Temple and Schur bounds for Cr₆ as a closed ladder of 3 rungs with crossed diagonals

All 6 sites are Cr³⁺ (s = 3/2). H = Σ J Sᵢ·Sⱼ over 15 bonds (model values, cm⁻¹):
J = 18 on 2–4
J = 16 on 1–5, 1–6, 2–6, 3–4, 3–5
J = 12 on 1–4, 2–5, 3–6
J = 6 on 1–2, 1–3, 2–3, 4–5, 4–6, 5–6
Bound E(S), the lowest energy of total spin S, and find the ground state's spin.

Bounds are rounded outwards (lower ones down, upper ones up), and the squared elements w and the terms of Schur's sum are rounded up. Errors and differences come from the printed numbers.

With S(…) summing spins, H is H₀ = 6 S₁·S₃ + 6 S(1,3)·S₂ + 6 S₄·S₆ + 6 S(4,6)·S₅ + 16 S(1,2,3)·S(4,5,6) plus V = −4 S₁·S₄ + 2 S₂·S₄ − 4 S₂·S₅ − 4 S₃·S₆. If S(1,3), S(1,2,3), S(4,6) and S(4,5,6) have spins a, b, c and d, H₀ has Kambe's levels ε = −5 b(b+1) − 5 d(d+1) + 8 S(S+1) − 67.5. Piece by piece,
  −4 S₁·S₄ ≥ −4×(3/2)×(3/2) = −9
  2 S₂·S₄ ≥ −2×(3/2)×(3/2 + 1) = −7.5
  −4 S₂·S₅ ≥ −4×(3/2)×(3/2) = −9
  −4 S₃·S₆ ≥ −4×(3/2)×(3/2) = −9
So V ≥ −9 − 7.5 − 9 − 9 = −34.5.

By Weyl, a sector's nth level is at least its nth ε − 34.5; ρ is this bound for n = 2. Its first Kambe state has ⟨H⟩ = η ≥ E, where each bond of V adds J × projection factors × the dot product of the groups it joins. V's squared elements w to other states follow from 6j symbols, and only nonzero ones are listed. Temple gives E ≥ η − Σw/(ρ − η) if η < ρ. The Schur complement gives E ≥ L if L < ρ and Σ w/(ε − 34.5 − L) ≤ η − L.

S = 0, 34 multiplets: (a, b, c, d) = (3, 9/2, 3, 9/2) at ε = −315, (2, 7/2, 2, 7/2) at −225, (2, 7/2, 3, 7/2) at −225, (3, 7/2, 2, 7/2) at −225, …
  η = −315 − 4×(1/3)×(1/3)×(−99/4) + 2×(1/3)×(1/3)×(−99/4) − 4×(1/3)×(1/3)×(−99/4) − 4×(1/3)×(1/3)×(−99/4) = −287.5, and ρ = −259.5.
  To (2, 7/2, 2, 7/2) at −225: w = (−4 − 4)²×45/64 = 45
  To (3, 7/2, 2, 7/2) at −225: w = (−4 − 2×2 + 4)²×15/64 = 3.75
  To (3, 7/2, 3, 7/2) at −225: w = (−4 − 2×2 − 4×4 − 4)²×5/64 = 61.25
  Temple: E ≥ −287.5 − 110/28 ≥ −291.43.
  Schur: L = −291 works, as 45/31.5 + 3.75/31.5 + 61.25/31.5 ≤ 1.429 + 0.12 + 1.945 = 3.494 ≤ 3.5.

S = 1, 90 multiplets: (a, b, c, d) = (3, 9/2, 3, 9/2) at ε = −299, (2, 7/2, 3, 9/2) at −254, (3, 7/2, 3, 9/2) at −254, (3, 9/2, 2, 7/2) at −254, …
  η = −299 − 4×(1/3)×(1/3)×(−95/4) + 2×(1/3)×(1/3)×(−95/4) − 4×(1/3)×(1/3)×(−95/4) − 4×(1/3)×(1/3)×(−95/4) = −4907/18, between −272.612 and −272.611, and ρ = −288.5.
  To (3, 7/2, 3, 9/2) at −254: w = (−4 − 2×2 + 2×4 − 4)²×11/324 < 0.5433
  To (3, 9/2, 2, 7/2) at −254: w = (−4 + 2 + 4)²×11/108 < 0.4075
  To (3, 9/2, 3, 7/2) at −254: w = (−4 + 2 + 2×4 − 4)²×11/324 < 0.1359
  To (2, 7/2, 2, 7/2) at −209: w = (−4 − 4)²×385/576 < 42.78
  To (3, 7/2, 2, 7/2) at −209: w = (−4 − 2×2 + 4)²×385/1728 < 3.565
  To (3, 7/2, 3, 7/2) at −209: w = (−4 − 2×2 − 4×4 − 4)²×385/5184 < 58.23
  Temple fails, as η ≥ ρ.
  Schur: L = −288.58 works, as 0.5433/0.08 + 0.4075/0.08 + 0.1359/0.08 + 42.78/45.08 + 3.565/45.08 + 58.23/45.08 ≤ 6.792 + 5.094 + 1.699 + 0.949 + 0.08 + 1.292 = 15.906 ≤ 15.968.

S = 2, 120 multiplets: (a, b, c, d) = (3, 9/2, 3, 9/2) at ε = −267, (2, 7/2, 3, 9/2) at −222, (3, 7/2, 3, 9/2) at −222, (3, 9/2, 2, 7/2) at −222, …
  η = −267 − 4×(1/3)×(1/3)×(−87/4) + 2×(1/3)×(1/3)×(−87/4) − 4×(1/3)×(1/3)×(−87/4) − 4×(1/3)×(1/3)×(−87/4) = −1457/6, between −242.834 and −242.833, and ρ = −256.5.
  To (3, 7/2, 3, 9/2) at −222: w = (−4 − 2×2 + 2×4 − 4)²×7/72 < 1.556
  To (3, 9/2, 2, 7/2) at −222: w = (−4 + 2 + 4)²×7/24 < 1.167
  To (3, 9/2, 3, 7/2) at −222: w = (−4 + 2 + 2×4 − 4)²×7/72 < 0.3889
  To (2, 7/2, 2, 7/2) at −177: w = (−4 − 4)²×77/128 = 38.5
  To (3, 7/2, 2, 7/2) at −177: w = (−4 − 2×2 + 4)²×77/384 < 3.209
  To (3, 7/2, 3, 7/2) at −177: w = (−4 − 2×2 − 4×4 − 4)²×77/1152 < 52.41
  Temple fails, as η ≥ ρ.
  Schur: L = −256.77 works, as 1.556/0.27 + 1.167/0.27 + 0.3889/0.27 + 38.5/45.27 + 3.209/45.27 + 52.41/45.27 ≤ 5.763 + 4.323 + 1.441 + 0.851 + 0.071 + 1.158 = 13.607 ≤ 13.936.

Diagonalization certifies −288.84584 ≤ E(0) ≤ −288.84583. Errors from that upper end, relative to η − E ≈ −287.5 + 288.84583 = 1.34583, with Schur and Ritz keeping the lowest Kambe states exactly:
  Weyl: ≥ −349.5 (4507%)
  Temple: ≥ −291.43 (192%)
  1 state: ≥ −291 (160%), ≤ −287.5 (100%)
  5 states: ≥ −288.860 (1.1%), ≤ −288.819 (2.0%)
  14 states: ≥ −288.84593 (<0.01%), ≤ −288.84555 (0.021%)

For other spins Weyl gives E(3) ≥ −253.5 from (3, 9/2, 3, 9/2), E(4) ≥ −189.5 from (3, 9/2, 3, 9/2), E(5) ≥ −109.5 from (3, 9/2, 3, 9/2), and no less for the rest. So S = 0 is lowest, by between −288.58 + 288.84583 = 0.26583 and −272.611 + 288.84584 = 16.23484 cm⁻¹.